The hyperfine ground state of a trapped electron with 30 nuclei

A spin 1/2, S₁, has H = Σ A S₁·I (model values, MHz) with 6 × ³⁹K (I = 3/2, A = 24), 12 × ³⁹K (I = 3/2, A = 15) and 12 × ³⁹K (I = 3/2, A = 8). Bound the lowest energy E₀.

Bounds are rounded outwards (lower ones down, upper ones up), term by term in the sums for δ. Errors come from the printed bounds.

E₀ is at least the sum of the minima of H's parts, and for spins a ≤ b a dot product lies between −a(b+1) and ab. Nucleus by nucleus, E₀ ≥ −6×24×(1/2)×(3/2 + 1) − 12×15×(1/2)×(3/2 + 1) − 12×8×(1/2)×(3/2 + 1) = −525.

Call the groups' total spins S₂ to S₄. A star of bonds has no sign problem, so by Perron–Frobenius the ground state has each at its largest size, K = 6×3/2 = 9 for S₂, 12×3/2 = 18 for S₃ and 12×3/2 = 18 for S₄. Lieb–Mattis gives its total spin, S = |9 + 18 + 18 − 1/2| = 89/2. The collinear state gives E₀ ≤ −(1/2)×(24×9 + 15×18 + 8×18) = −315, and group by group E₀ ≥ −24×(1/2)×(9 + 1) − 15×(1/2)×(18 + 1) − 8×(1/2)×(18 + 1) = −338.5.

Slice the couplings into nested layers, each with one coupling to a sum of spins S(…):
  9 S₁·S₂ ≥ −9×(1/2)×(9 + 1) = −45
  7 S₁·S(2,3) ≥ −7×(1/2)×(27 + 1) = −98
  8 S₁·S(2,3,4) ≥ −8×(1/2)×(45 + 1) = −184
So E₀ ≥ −327.

For spin 1/2 and A > 0 the ground state has every group up and the central spin down, mixed with single flip-flops. Its energy is −ΣAK/2 − δ, where the secular equation reads δ = Σ A²K/(2ΣAK + 2δ − A). Here 2ΣAK = 1260 and A²K = 24²×9 = 5184, 15²×18 = 4050, 8²×18 = 1152. The right side falls with δ, so upper and lower bounds alternate, starting from half the largest A:
  δ ≤ 12 gives δ ≥ 5184/1260 + 4050/1269 + 1152/1276 ≥ 4.114 + 3.191 + 0.902 = 8.207
  δ ≥ 8.207 gives δ ≤ 5184/1252.414 + 4050/1261.414 + 1152/1268.414 ≤ 4.14 + 3.211 + 0.909 = 8.26
So E₀ ≥ −(1260/4 + 8.26) = −323.26, and E₀ ≤ −323.207.

From above, couple spins of sizes a and b to c (a ⊗ b → c), step by step. In a coupled state Sᵢ acts as gᵢS(X) (projection theorem), with g = 1 at first. Joining X to Y adds the energy G times the product S(X)·S(Y), where G = Σ A gᵢgⱼ over the bonds between them:
  Align S(2,3,4) to 45: g = 1/5 for spin 9 and 2/5 for spin 18.
  S₁ with S(2,3,4), 1/2 ⊗ 45 → 89/2: product (2024.75 − 0.75 − 2070)/2 = −23, G = 24×(1/5) + 15×(2/5) + 8×(2/5) = 14, energy −322.
So E₀ ≤ −322, with S = 89/2.

Diagonalizing 4 states certifies −323.2575 ≤ E₀ ≤ −323.2574 MHz. Measured from the upper end, and relative to the 8.2574 that it gains below the collinear state, the errors are 2443% for nuclei, 185% for groups, 45% for layers, 0.031% for δ's lower bound on E₀ and 15% for the coupled state. At total Sᶻ = 89/2, ⟨Sᶻ⟩ ≈ −0.487 for S₁, 8.993 for S₂, 17.995 for S₃ and 17.999 for S₄.